The transverse-field Ising model on a ring of 6 with second-neighbour bonds, at Γ = 0.5

With Pauli matrices on 6 sites, H = C − Γ Σ Xᵢ and C = Σ J ZᵢZⱼ over 12 bonds:
J = 1 on 1–2, 3–4, 5–6
J = −1 on 1–3, 1–5, 1–6, 2–3, 2–4, 2–6, 3–5, 4–5, 4–6
Bound the lowest energy E₀.

Bounds are rounded outwards (lower ones down, upper ones up), and the values g(b) are rounded down before they are summed. Errors come from the printed bounds.

C is least, −6, in 4 configurations, such as all up, which frustrates 1–2, 3–4, 5–6. So −6 − 6×0.5 = −9 ≤ E₀ ≤ −6. Give each site half of its bonds' energy, of size at most ½Σ|J|. Xᵢ anticommutes with that, so E₀ ≥ −6×√(0.5² + 2²) ≥ −12.370. That ignores frustration. Sharing out only 0.15C, and bounding the rest by C's minimum, E₀ ≥ −0.85×6 − 6×√(0.5² + 0.3²) ≥ −8.599.

No off-diagonal element is positive, so E₀ ≥ min Hψ/ψ over configurations, for any ψ > 0 (Barta). Take ψ = r^(C/2) with r = 0.58. If flipping site i raises C by 2bᵢ, then Hψ/ψ = Σ g(bᵢ) with g(b) = −b/2 − 0.5×0.58ᵇ, which is at least −2.057 at b = 4, −1.169 at 2, −0.5 at 0, −0.487 at −2, −2.419 at −4. The worst configuration at each value of C:
C | configurations | down spins of the worst | Hψ/ψ
−6 | 4 | {} | 6g(2) ≥ −7.014
−2 | 36 | {1} | g(4) + g(2) + 3g(0) + g(−2) ≥ −5.213
2 | 12 | {1,2,3} | 2g(2) + 4g(−2) ≥ −4.286
6 | 12 | {1,2} | 2g(0) + 2g(−2) + 2g(−4) ≥ −6.812
So Barta's bound is E₀ ≥ −7.014.

The eigenvector certifies −6.47333 ≤ E₀ ≤ −6.47332. It has mean X ≈ 0.35, and weight ≈ 0.86 on the 4 minima of C. Optimized Barta and Rayleigh bounds, with sizes counted after symmetry, and errors from that upper end relative to the 0.47332 that it gains below −6:
  log ψ ∝ C (1 parameter): −7.001 (111%) and −6.387 (18%)
  a weight per bond (3 parameters): −6.555 (17%) and −6.47284 (0.10%)
  + ZᵢZⱼ at distance 2 (4 parameters): −6.555 (17%) and −6.47284 (0.10%)
  + any function of each bᵢ (6 parameters): −6.47333 (<0.01%) and −6.47332 (<0.01%)
Minimizing ⟨H⟩ subject only to ⟨O†O⟩ ≥ 0 needs no enumeration. It gives −6.608 (28%; 13 moments) with O spanned by 1 and single Paulis, −6.608 (28%; 25 moments) with bond ZZ too and −6.47333 (<0.01%; 103 moments) with all bond strings.

The two simple lower bounds at other fields, each retuned, with wC shared out among the sites and the rest bounded by C's minimum:
Γ | w | anticommutation ≥ | r | Barta ≥ | E₀ ≤
0.25 | 0.05 | −7.32 | 0.48 | −6.35 | −6.10
1 | 0.3 | −11.20 | 0.693 | −8.89 | −8.11
3 | 0.85 | −21.59 | 0.858 | −19.26 | −18.85
10 | 1 | −61.19 | 0.9522 | −60.41 | −60.28